Eleven strictly correlated electrons in a dome-shaped dot

In the continuous plane, eleven electrons have a density ρ ∝ (1 − r²/4)³ for r < 2. Pairs at distance d repel with w = 1/d − 1/√(d² + 16). V is the least mean repulsion of any plan, a joint distribution of the 11 positions with density ρ.

Bounds on V are rounded outwards (lower ones down, upper ones up), and percentages come from the printed numbers unless stated otherwise.

A first bound uses only ∫r²ρ = 11·0.8 = 8.8. As Σ_{i<j} d² = 11Σ|r_i|² − |Σr_i|², the mean d² of the 55 pairs is at most (1/5)·8.8 = 1.76, and since w is falling and convex in d², V is at least 55 times w at that d²: V ≥ 28.4.

Upper bounds. The mean number N(r) within r is 1, 2, … at r = 0.307, 0.442, 0.553, 0.654, 0.750, 0.846, 0.945, 1.05, 1.18, 1.34. Cut ρ into 2200 thin annuli of equal weight, deal them into 200 equally likely configurations, optimize each one's angles and rotate it at random. Placing electrons at N(r) = t, 1 + t, 2 + t, … for 0 < t < 1 gives V ≤ 40.299, the zigzag t, 2 − t, 2 + t, 4 − t, 4 + t, … gives 40.170, and annealing the deal gives 40.113 (12 s).

Lower bounds. Suppose w ≥ g = u(r) + u(r′) + Σ_{l≤L} K_l(r, r′) cos lθ at all radii and mutual angles θ, where each kernel K_l is positive semidefinite. Summed over all pairs and self-pairs, its term is a sum of squared multipole moments, which average at least those of ρ (zero for l > 0). So V ≥ 10∫ρu + ½∬ρρK₀ − ½Σ∫ρK_l(r, r). A semidefinite program finds g in 20 radial splines, and interval arithmetic checks it everywhere, lowering it slightly where needed. Gaps to the best plan are relative to its repulsion:
L | unknowns | V ≥ | gap | time | g at r = r′ = 0.8
0 | 210 | 25.248 | 37% | 6 s | 0.393
1 | 420 | 34.924 | 13% | 8 s | 0.637 + 0.347 cos θ
2 | 630 | 38.339 | 4.4% | 10 s | 0.785 + 0.565 cos θ + 0.173 cos 2θ
3 | 840 | 39.594 | 1.3% | 10 s | 0.880 + 0.708 cos θ + 0.279 cos 2θ + 0.089 cos 3θ
4 | 1050 | 39.989 | 0.31% | 11 s | 0.937 + 0.796 cos θ + 0.351 cos 2θ + 0.140 cos 3θ + 0.040 cos 4θ
6 | 1470 | 40.073 | 0.10% | 18 s | 0.970 + 0.848 cos θ + 0.393 cos 2θ + 0.173 cos 3θ + 0.065 cos 4θ + 0.016 cos 5θ
8 | 1890 | 40.074 | 0.097% | 27 s | 0.970 + 0.847 cos θ + 0.393 cos 2θ + 0.173 cos 3θ + 0.064 cos 4θ + 0.016 cos 5θ + 0.001 cos 8θ
Terms of g under 0.0005 in size are left out.

So 40.074 ≤ V ≤ 40.113. What follows is uncertified. In the best plan, multipole fluctuations account for 3% of the unrounded gap (l = 0), 16% (l = 1), 4% (l = 2), 6% (l = 3), 5% (l = 4), 2% (l = 5) and 3% (l = 6). The rest is any other l, w − g on the plan's pairs, and discretization.

The bound's derivative approximates the Kantorovich potential v = δV/δρ; a trap −v would balance the repulsion. The last three columns are averages over the best plan, for an electron at r and for the count within r:
r | N(r) | ρ | v − v(1.6) | outward force | distance to nearest neighbour | count's variance
0.14 | 0.21 | 3.5 | 7.84 | 2.2 | 0.56 | 0.17
0.24 | 0.62 | 3.4 | 7.59 | 3.1 | 0.56 | 0.24
0.4 | 1.66 | 3.1 | 6.95 | 4.9 | 0.57 | 0.23
0.53 | 2.78 | 2.8 | 6.25 | 6.1 | 0.57 | 0.28
0.64 | 3.86 | 2.5 | 5.55 | 6.6 | 0.59 | 0.60
0.75 | 5.00 | 2.2 | 4.79 | 7.1 | 0.61 | 0.80
0.85 | 6.04 | 1.9 | 4.08 | 7.1 | 0.66 | 0.07
0.96 | 7.14 | 1.6 | 3.31 | 6.8 | 0.70 | 0.72
1.1 | 8.40 | 1.2 | 2.40 | 6.1 | 0.73 | 0.83
1.2 | 9.15 | 0.92 | 1.82 | 5.6 | 0.77 | 0.16
1.4 | 10.26 | 0.46 | 0.809 | 4.5 | 0.87 | 0.19
1.6 | 10.82 | 0.16 | 0 | 3.7 | 1.0 | 0.15

How closely the rounded series for g follow w at r = r′ = 0.8:
θ | w | L = 1 | L = 2 | L = 4 | L = 8
15° | 4.539 | 0.972 | 1.481 | 2.129 | 2.286
30° | 2.166 | 0.938 | 1.361 | 1.782 | 1.854
45° | 1.386 | 0.882 | 1.185 | 1.361 | 1.372
60° | 1.005 | 0.811 | 0.981 | 1.000 | 1.000
75° | 0.784 | 0.727 | 0.781 | 0.760 | 0.773
90° | 0.643 | 0.637 | 0.612 | 0.626 | 0.642
105° | 0.550 | 0.547 | 0.489 | 0.546 | 0.549
120° | 0.485 | 0.464 | 0.416 | 0.484 | 0.483
150° | 0.414 | 0.336 | 0.382 | 0.403 | 0.414
180° | 0.393 | 0.290 | 0.393 | 0.392 | 0.392

Each program's dual is a relaxed pair distribution. In any plan 11 + 2⟨Σ_{i<j} cos lθ⟩ is a mean square, but these distributions need to keep it nonnegative only for l ≤ L:
l | L = 1 | L = 2 | L = 4 | L = 8 | plan
1 | 0.4 | 0.1 | 0.2 | 0.2 | 0.2
2 | −93 | 1.8 | 0.3 | 0.3 | 0.2
3 | 40 | −83 | 3 | 2.1 | 1.1
4 | 102 | 48 | 6 | 7 | 8
5 | −32 | 17 | −36 | 1.6 | 2.0
6 | −61 | 79 | 66 | 4 | 2.0

Some of the plan's configurations, as radii and angles from the outermost, with their repulsion before rounding:
1.3 at 0°, 1.3 at 78°, 1.2 at 154°, 1.1 at 285°, 1.0 at 220°, 0.67 at 39°, 0.63 at 111°, 0.62 at 329°, 0.50 at 181°, 0.49 at 259°, 0.097 at 44°: repulsion 39.9
1.5 at 0°, 1.3 at 170°, 1.1 at 290°, 0.98 at 232°, 0.96 at 82°, 0.72 at 128°, 0.71 at 35°, 0.61 at 336°, 0.52 at 187°, 0.41 at 267°, 0.17 at 77°: repulsion 40.0
1.6 at 0°, 1.2 at 177°, 1.1 at 287°, 0.95 at 82°, 0.90 at 233°, 0.77 at 130°, 0.74 at 33°, 0.66 at 337°, 0.46 at 185°, 0.38 at 275°, 0.22 at 73°: repulsion 40.1
1.8 at 0°, 1.2 at 179°, 1.1 at 286°, 0.95 at 81°, 0.85 at 233°, 0.79 at 130°, 0.76 at 31°, 0.70 at 337°, 0.42 at 183°, 0.36 at 280°, 0.26 at 71°: repulsion 39.7
1.5 at 0°, 1.3 at 165°, 1.0 at 262°, 0.97 at 57°, 0.89 at 112°, 0.82 at 311°, 0.80 at 215°, 0.58 at 4°, 0.46 at 164°, 0.33 at 75°, 0.29 at 269°: repulsion 40.4